Shooting with a truncated series for a quartic-plus-sextic potential in three dimensions

(a) A particle in three dimensions has H = −∇² + V with V = r⁶/2 + r⁴/4 (ħ²/2m = 1). E₀ is its lowest energy with angular momentum ℓ = 1. Enclose E₀ with a few terms of a Taylor series.
(b) As in (a), with V = r⁶/2 + r⁴.

Bounds are rounded outwards (lower ones down, upper ones up). Gaps and percentages come from the rounded numbers as printed.

(a) Writing ψ = rYf(r), with Y a spherical harmonic, makes f a radial function in 5 dimensions, with ∇²f = f″ + 4f′/r and weight r⁴.

Solve (H − E)Pφ = 0 by a series P = Σcₙrⁿ with c₀ = 1, and cut it off, leaving (H − E)Pφ = Rφ. If P > 0 and R ≥ 0, Barta's inequality gives E₀ ≥ E. If R ≤ 0 up to a first zero of P, then Pφ cut off there is a trial state, and E₀ ≤ E.

With E = 7 and φ = e^(−3r²/2), n(n + 3)cₙ = (6n − 4)cₙ₋₂ − 9cₙ₋₄ + (1/4)cₙ₋₆ + (1/2)cₙ₋₈. So c₂ = 8/10 = 4/5 and c₄ = (16 − 9)/28 = 1/4. Stopping there,
  P = r⁴/4 + 4r²/5 + 1 > 0
  R = r¹⁰/8 + 37r⁸/80 − 31r⁶/20 + 21r⁴/20 = r⁴(r² − 1)²(r²/8 + 299/560) + (5/28)r⁴(r² − 17/10)² ≥ 0
so E₀ ≥ 7.

With E = 17/2 and φ = e^(−r²), n(n + 3)cₙ = (4n − 13/2)cₙ₋₂ − 4cₙ₋₄ + (1/4)cₙ₋₆ + (1/2)cₙ₋₈. So c₂ = (3/2)/10 = 3/20 and c₄ = (57/40 − 4)/28 = −103/1120. Stopping there,
  P(3) = 1 + 27/20 − 8343/1120 < 0
  −R = 103r¹⁰/2240 − 233r⁸/4480 − 507r⁶/560 + 627r⁴/320 = r⁴(r² − 3)²(103r²/2240 + 24103/112000) + (243/28000)r⁴(r² − 29/18)² ≥ 0 up to r = 3
so E₀ ≤ 17/2 = 8.5.

So 7.00 ≤ E₀ ≤ 8.50, a gap of 20% of the height above the bottom of the well. Numerically (uncertified) E₀ ≈ 7.570. On the same scale the lower bound misses it by 7.5%, and the upper by 12%.

(b) With E = 7 and φ = e^(−3r²/2), n(n + 3)cₙ = (6n − 4)cₙ₋₂ − 9cₙ₋₄ + cₙ₋₆ + (1/2)cₙ₋₈. So c₂ = 8/10 = 4/5 and c₄ = (16 − 9)/28 = 1/4. Stopping there,
  P = r⁴/4 + 4r²/5 + 1 > 0
  R = r¹⁰/8 + 13r⁸/20 − 19r⁶/20 + 9r⁴/5 = (361/2880)r⁴(r² − 72/19)² + r¹⁰/8 + 1511r⁸/2880 ≥ 0
so E₀ ≥ 7.

With E = 28/3 and φ = e^(−r²), n(n + 3)cₙ = (4n − 22/3)cₙ₋₂ − 4cₙ₋₄ + cₙ₋₆ + (1/2)cₙ₋₈. So c₂ = (2/3)/10 = 1/15 and c₄ = (26/45 − 4)/28 = −11/90. Stopping there,
  P(2) = 1 + 4/15 − 88/45 < 0
  −R = 11r¹⁰/180 + 4r⁸/45 − 19r⁶/18 + 176r⁴/135 = (11/180)r⁶(r² − 2)² + (1/3)r⁴(r² − 39/20)² + 391r⁴/10800 ≥ 0 up to r = 2
so E₀ ≤ 28/3 < 9.34.

So 7.00 ≤ E₀ ≤ 9.34, a gap of 27% of the height above the bottom of the well. Numerically (uncertified) E₀ ≈ 8.729. On the same scale the lower bound misses it by 20%, and the upper by 7.0%.